Bounds on the spin states of ions of spin 1/2 and 1 joined by two ligands at 100°

The cluster has seven orbitals and 11 electrons, with model parameters in eV:
- ion A: orbital d₁ at ε = −5; U = 8
- ligands L and M: orbitals x and y at ε = −6; U = 4, J = 1.2
- ion B: orbitals d₁ and d₂ at ε = −11; U = 8, J = 1
Each atom has Σ εᵢnᵢ + U Σ nᵢ↑nᵢ↓, plus Kanamori's (U − 5J/2)nᵢnⱼ − 2J Sᵢ·Sⱼ + J(c†ᵢ↑c†ᵢ↓cⱼ↓cⱼ↑ + h.c.) for each pair of its orbitals. The hopping −t Σσ (c†ᵢσ cⱼσ + h.c.) has t = 1.15 for A(d₁)–L(x) and A(d₁)–M(x); t = −1.15 for B(d₁)–L(x) and B(d₁)–M(x); t = 0.96 for A(d₁)–L(y), B(d₁)–L(y), A(d₁)–M(y) and B(d₁)–M(y); t = 0.1 for A(d₁)–B(d₁).

E(S) is this finite model's lowest energy with total spin S, measured from −46 eV, the rounded minimum without hopping. Which spin is lowest, and how much of the Hilbert space does a proof need?

Bounds are rounded outwards (lower ones down, upper ones up, after a tiny safety margin that can shift even round values). Differences and percentages come from the printed numbers.

Write n(s) for an atom with n electrons and spin s. The atomic multiplets used below are
- A: 0(0) at 0; 1(1/2) at −5; 2(0) at −2
- L and M: 2(1) at −11.6; 2(0) at −9.2 and −6.8; 3(1/2) at −12; 4(0) at −12
- B: 1(1/2) at −11; 2(1) at −17; 2(0) at −15; 3(1/2) at −14

Sort the states of spin S into classes by the multiplet on each atom, merging classes that differ by a symmetry of the bond pattern. If a state's parts have lengths xₖ, then ⟨H⟩ ≥ Σ fₖxₖ² − 2Σ τₖₗxₖxₗ, where fₖ is class k's atomic energy and τₖₗ, for l < k, is the norm of the hopping between two classes. So this comparison matrix's lowest eigenvalue bounds E(S) from below. H also conserves the parity of the electron count in each of {A(d₁), L(x), L(y), M(x), M(y), B(d₁)} and B(d₂), so each parity sector can have its own matrix, and E(S) is at least the least of their bounds. Numerically a lowest state lies in (even, odd) for S = 1/2 and 3/2. There the matrix has 11 classes for S = 1/2 and five classes for S = 3/2.

class | A L M B | f | τ to earlier rows, S = 1/2 | τ to earlier rows, S = 3/2 | x² at the bound, S = 1/2 | true weight
1 | 1(1/2) 4(0) 4(0) 2(1) | 0 | – | – | 0.336 | 0.624
2 | 1(1/2) 4(0) 4(0) 2(0) | 2 | – | no such state | 0.083 | 0.00004
3 | 1(1/2) 4(0) 3(1/2) 3(1/2) | 3 | 2.12 to 1, 2.12 to 2 | 2.12 to 1 | 0.278 | 0.168
4 | 2(0) 4(0) 3(1/2) 2(1) | 3 | 2.12 to 1, 0.100 to 3 | 2.12 to 1, 0.100 to 3 | 0.139 | 0.166
5 | 2(0) 4(0) 3(1/2) 2(0) | 5 | 2.12 to 2, 0.100 to 3 | no such state | 0.036 | 0.0005
6 | 2(0) 3(1/2) 3(1/2) 3(1/2) | 6 | 2.12 to 3, 1.83 to 4, 1.83 to 5 | 2.12 to 3, 2.12 to 4 | 0.053 | 0.024
7 | 2(0) 4(0) 2(1) 3(1/2) | 6.4 | 1.50 to 3, 0.749 to 4, 1.30 to 5 | 1.50 to 3, 1.50 to 4 | 0.018 | 0.005
8 | 0(0) 4(0) 4(0) 3(1/2) | 8 | 0.122 to 1, 0.0707 to 2, 3.00 to 3 | no such state | 0.022 | 0.002
9 | 2(0) 4(0) 2(0) 3(1/2) | 8.8 | 1.50 to 3, 1.30 to 4, 0.749 to 5 | no such state | 0.014 | 0.009
10 | 2(0) 4(0) 4(0) 1(1/2) | 9 | 0.122 to 1, 0.0707 to 2, 2.59 to 4, 1.50 to 5 | no such state | 0.012 | 0.001
11 | 2(0) 4(0) 2(0) 3(1/2) | 11.2 | 1.50 to 3, 1.30 to 4, 0.749 to 5 | no such state | 0.009 | 0.0006

With their entries unrounded, the matrices' lowest eigenvalues are at least −3.344 and −2.407. Next, keep all states below a cut in f. Alone they give an upper bound. Keeping their coupling to the rest, whose own block is replaced by floors from its comparison matrix, gives a lower bound. For S = 1/2 the cuts keep 1, 3, 32, 68 and 90 of 112 states. The last row is a verified diagonalization, and the others took 0.3 s in all.

method | E(1/2) | E(3/2)
classes by charge alone | ≥ −3.956 | ≥ −2.562
classes by multiplet | ≥ −4.114 | ≥ −2.562
classes by multiplet and parity | ≥ −3.344 | ≥ −2.407
cut at 1 eV | [−3.344, 0.001] | [−2.407, 0.001]
cut at 3 eV | [−3.344, 0.001] | [−2.407, 0.001]
cut at 6 eV | [−2.194, −1.853] | [−2.172, −1.846]
cut at 10 eV | [−2.194, −2.186] | [−2.172, −2.171]
cut at 16 eV | [−2.194, −2.193] | [−2.172, −2.171]
all states | [−2.1932, −2.1931] | [−2.1712, −2.1711]

For S = 1/2 the multiplet bound in the sector shown misses the last row's upper end by 1.1509 eV, or 52% of |E(1/2)|, which measures the gain from hopping. Making the true state's couplings between classes all negative changes nothing, so the slack comes from its parts not attaining the norms and floors. Finer classes needn't help: for S = 1/2, splitting the charge classes by multiplet lowers the bound. The ground state is a doublet, and the quartet is 21.9 to 22.1 meV higher. Given its upper bound, the rows down to the cut at 6 eV already exclude the other spin shown.

With every hopping scaled, the bound by multiplet and parity and a numerical eigenvector give these brackets.

factor | E(1/2) | E(3/2) | width/|E(1/2)|
0.25 | [−0.197, −0.181] | [−0.1854, −0.1809] | 8.8%
0.5 | [−0.849, −0.671] | [−0.709, −0.668] | 27%
1.5 | [−6.655, −4.265] | [−4.495, −3.990] | 56%
2 | [−10.681, −7.156] | [−6.727, −5.936] | 49%